Casimir bounds for a Heisenberg magnet in a field on the complete bipartite graph of 2 + 4 sites

Site i has spin sᵢ and spin vector Sᵢ (ħ = 1). Enclose the lowest eigenvalue E₀ of
  H = S₁·S₃ + S₁·S₄ + S₁·S₅ + S₁·S₆ + S₂·S₃ + S₂·S₄ + S₂·S₅ + S₂·S₆ − 8Σᵢ Sᵢᶻ, with spin 3/2 on sites 1 and 2; 2 on sites 3, 4, 5 and 6

Giving each term its own lowest eigenvalue, E₀ ≥ −124. Larger blocks can do better, and the addition of angular momenta solves some of them.

Two groups of sites whose spins add up to p and q have, at total spin S, a scalar product of at least [S(S+1) − p(p+1) − q(q+1)]/2. When a block's field μ equals one of its allowed values of S, S(S+1)/2 − μS is least there. Allowing single bonds to take shares of the field, write H as the sum of the left sides in
  4(−S₃ᶻ) ≥ −8
  4(−S₄ᶻ) ≥ −8
  4(−S₅ᶻ) ≥ −8
  4(−S₆ᶻ) ≥ −8
  S₁·S₃ − (3/2)(S₁ + S₃)ᶻ ≥ (15/4 − 15/4 − 6)/2 − 9/4 = −21/4
  S₁·S₄ − (5/2)(S₁ + S₄)ᶻ ≥ (35/4 − 15/4 − 6)/2 − 25/4 = −27/4
  S₁·S₅ − (5/2)(S₁ + S₅)ᶻ ≥ −27/4
  S₁·S₆ − (3/2)(S₁ + S₆)ᶻ ≥ −21/4
  S₂·S₃ − (5/2)(S₂ + S₃)ᶻ ≥ −27/4
  S₂·S₄ − (3/2)(S₂ + S₄)ᶻ ≥ −21/4
  S₂·S₅ − (3/2)(S₂ + S₅)ᶻ ≥ −21/4
  S₂·S₆ − (5/2)(S₂ + S₆)ᶻ ≥ −27/4
The shared terms add up: −4 − 1·(3/2) − 1·(5/2) = −8 for S₃ᶻ, S₆ᶻ; −4 − 1·(5/2) − 1·(3/2) = −8 for S₄ᶻ, S₅ᶻ; −1·(3/2) − 1·(5/2) − 1·(5/2) − 1·(3/2) = −8 for S₁ᶻ; −1·(5/2) − 1·(3/2) − 1·(3/2) − 1·(5/2) = −8 for S₂ᶻ. So E₀ ≥ −80.

Allowing stars (a site with some of its neighbours), write H as the sum of the left sides in
  (1/2)[S₁·(S₃ + S₄) − (7/2)(S₁ + S₃ + S₄)ᶻ] ≥ (1/2)[(63/4 − 15/4 − 20)/2 − 49/4] = −65/8
  (1/2)[S₁·(S₃ + S₅) − (9/2)(S₁ + S₃ + S₅)ᶻ] ≥ (1/2)[(99/4 − 15/4 − 20)/2 − 81/4] = −79/8
  (1/2)[S₁·(S₄ + S₆) − (9/2)(S₁ + S₄ + S₆)ᶻ] ≥ −79/8
  (1/2)[S₁·(S₅ + S₆) − (7/2)(S₁ + S₅ + S₆)ᶻ] ≥ −65/8
  (1/2)[S₂·(S₃ + S₅) − (7/2)(S₂ + S₃ + S₅)ᶻ] ≥ −65/8
  (1/2)[S₂·(S₃ + S₅) − (9/2)(S₂ + S₃ + S₅)ᶻ] ≥ −79/8
  (1/2)[S₂·(S₄ + S₆) − (7/2)(S₂ + S₄ + S₆)ᶻ] ≥ −65/8
  (1/2)[S₂·(S₄ + S₆) − (9/2)(S₂ + S₄ + S₆)ᶻ] ≥ −79/8
Here 1/2 + 1/2 = 1 for S₁·S₃, S₁·S₄, S₁·S₅, S₁·S₆, S₂·S₃, S₂·S₅, S₂·S₄, S₂·S₆; −(1/2)·(7/2) − (1/2)·(9/2) − (1/2)·(9/2) − (1/2)·(7/2) = −8 for S₁ᶻ; −(1/2)·(7/2) − (1/2)·(9/2) − (1/2)·(7/2) − (1/2)·(9/2) = −8 for S₃ᶻ, S₄ᶻ, S₂ᶻ; −(1/2)·(9/2) − (1/2)·(7/2) − (1/2)·(7/2) − (1/2)·(9/2) = −8 for S₅ᶻ, S₆ᶻ. So E₀ ≥ −72.

Allowing bipartite blocks (two groups with every bond between them), write H as the sum of the left sides in
  (S₁ + S₂)·(S₃ + S₄ + S₅ + S₆) − 8(S₁ + S₂ + S₃ + S₄ + S₅ + S₆)ᶻ ≥ (72 − 12 − 72)/2 − 64 = −70
Here −1·8 = −8 for S₁ᶻ, S₂ᶻ, S₃ᶻ, S₄ᶻ, S₅ᶻ, S₆ᶻ. So E₀ ≥ −70.

For an upper bound, take the state with
  S₃ + S₄ + S₅ + S₆ (spin 8) and S₁ + S₂ (spin 3) coupled to spin 7 up, with scalar product −14 and ⟨S₁ᶻ⟩ = ⟨S₂ᶻ⟩ = −1/8, ⟨S₃ᶻ⟩ = ⟨S₄ᶻ⟩ = ⟨S₅ᶻ⟩ = ⟨S₆ᶻ⟩ = 29/16
In a group of sites at its largest spin p, Sᵢ acts as sᵢ/p times the group's spin, and an inner bond gives sᵢsⱼ. The moments follow from a rule: if spins p and q are coupled to total spin S with Sᶻ = S, the first has the mean z component [S(S+1) + p(p+1) − q(q+1)]/(2S + 2). This gives ⟨H⟩ = −7/4 − 7/4 − 7/4 − 7/4 − 7/4 − 7/4 − 7/4 − 7/4 − 8·7 = −70. The bounds meet, so E₀ = −70.